Temple's inequality for a cubic potential on the line

A particle on the line has H = −d²/dx² + V with V = |x|³/2 (ħ²/2m = 1). E₀ is its lowest energy among odd states. Enclose E₀ from the mean and variance of H in simple states, with a proved bound on the next level.

Bounds are rounded outwards (lower ones down, upper ones up), and energy variances are rounded up. Gaps and percentages come from the rounded numbers as printed.

Writing ψ = xf(|x|) makes f a radial function in 3 dimensions, with ∇²f = f″ + 2f′/x and weight x². Below, x stands for |x|.

Let E₁ be the next level in this sector. The harmonic potential V₀ = x² has levels eₙ = 4n + 3. Since
  V − V₀ + 3/5 = x³/2 − x² + 3/5 = (x − 4/3)²(x/2 + 1/3) + 1/135 ≥ 0
min–max gives E₁ ≥ 7 − 3/5 = 32/5.

If E₁ ≥ ρ, then (H − E₀)(H − ρ) ≥ 0, so a state of mean energy η < ρ and variance σ² gives Temple's bounds η − σ²/(ρ − η) ≤ E₀ ≤ η. Take ρ = 32/5.

For f = φ = e^(−3x/2), (H + 9/4)f = (x³/2 + 3/x)φ. Averaging over the normalized φ², ⟨xⁿ⁺¹⟩/⟨xⁿ⟩ = (n + 3)/3, so ⟨1/x²⟩ = 9/2, ⟨1/x⟩ = 3/2, ⟨x²⟩ = 4/3, ⟨x³⟩ = 20/9 and ⟨x⁶⟩ = 2240/81. Then
  (f, (H + 9/4)f) = ⟨x³/2 + 3/x⟩ = 10/9 + 9/2 = 101/18
  ‖(H + 9/4)f‖² = ⟨x⁶/4 + 3x² + 9/x²⟩ = 560/81 + 4 + 81/2 = 8329/162
so η = −9/4 + 101/18 = 121/36 and σ² = 8329/162 − (101/18)² = 6457/324. Thus E₀ ≥ 121/36 − (6457/324)/(32/5 − 121/36) > −3.20.

For f = (1 + 2x)φ with φ = e^(−2x), (H − 3)f = (x⁴ + x³/2 − 14x + 9)φ. Averaging over the normalized φ², ⟨xⁿ⁺¹⟩/⟨xⁿ⟩ = (n + 3)/4, so ⟨x⟩ = 3/4, ⟨x²⟩ = 3/4, ⟨x³⟩ = 15/16, ⟨x⁴⟩ = 45/32, ⟨x⁵⟩ = 315/128, ⟨x⁶⟩ = 315/64, ⟨x⁷⟩ = 2835/256 and ⟨x⁸⟩ = 14175/512. Then
  ‖f‖² = ⟨4x² + 4x + 1⟩ = 3 + 3 + 1 = 7
  (f, (H − 3)f) = ⟨2x⁵ + 2x⁴ + x³/2 − 28x² + 4x + 9⟩ = 315/64 + 45/16 + 15/32 − 21 + 3 + 9 = −51/64
  ‖(H − 3)f‖² = ⟨x⁸ + x⁷ + x⁶/4 − 28x⁵ + 4x⁴ + 9x³ + 196x² − 252x + 81⟩ = 14175/512 + 2835/256 + 315/256 − 2205/32 + 45/8 + 135/16 + 147 − 189 + 81 = 12363/512
so η = 3 + (−51/64)/7 = 1293/448 and σ² = (12363/512)/7 − (51/448)² < 3.44. Thus E₀ ≥ 1293/448 − 3.44/(32/5 − 1293/448) > 1.90.

So 1.90 ≤ E₀ ≤ 2.89, a gap of 38% of the height above the bottom of the well. Numerically (uncertified) E₀ ≈ 2.615. On the same scale the lower bounds −3.20 and 1.90 miss it by 222% and 27%, and the upper bounds 3.37 and 2.89 by 29% and 11%. With the numerical E₁ ≈ 7.216 for ρ, the last state would give about 2.092 (uncertified).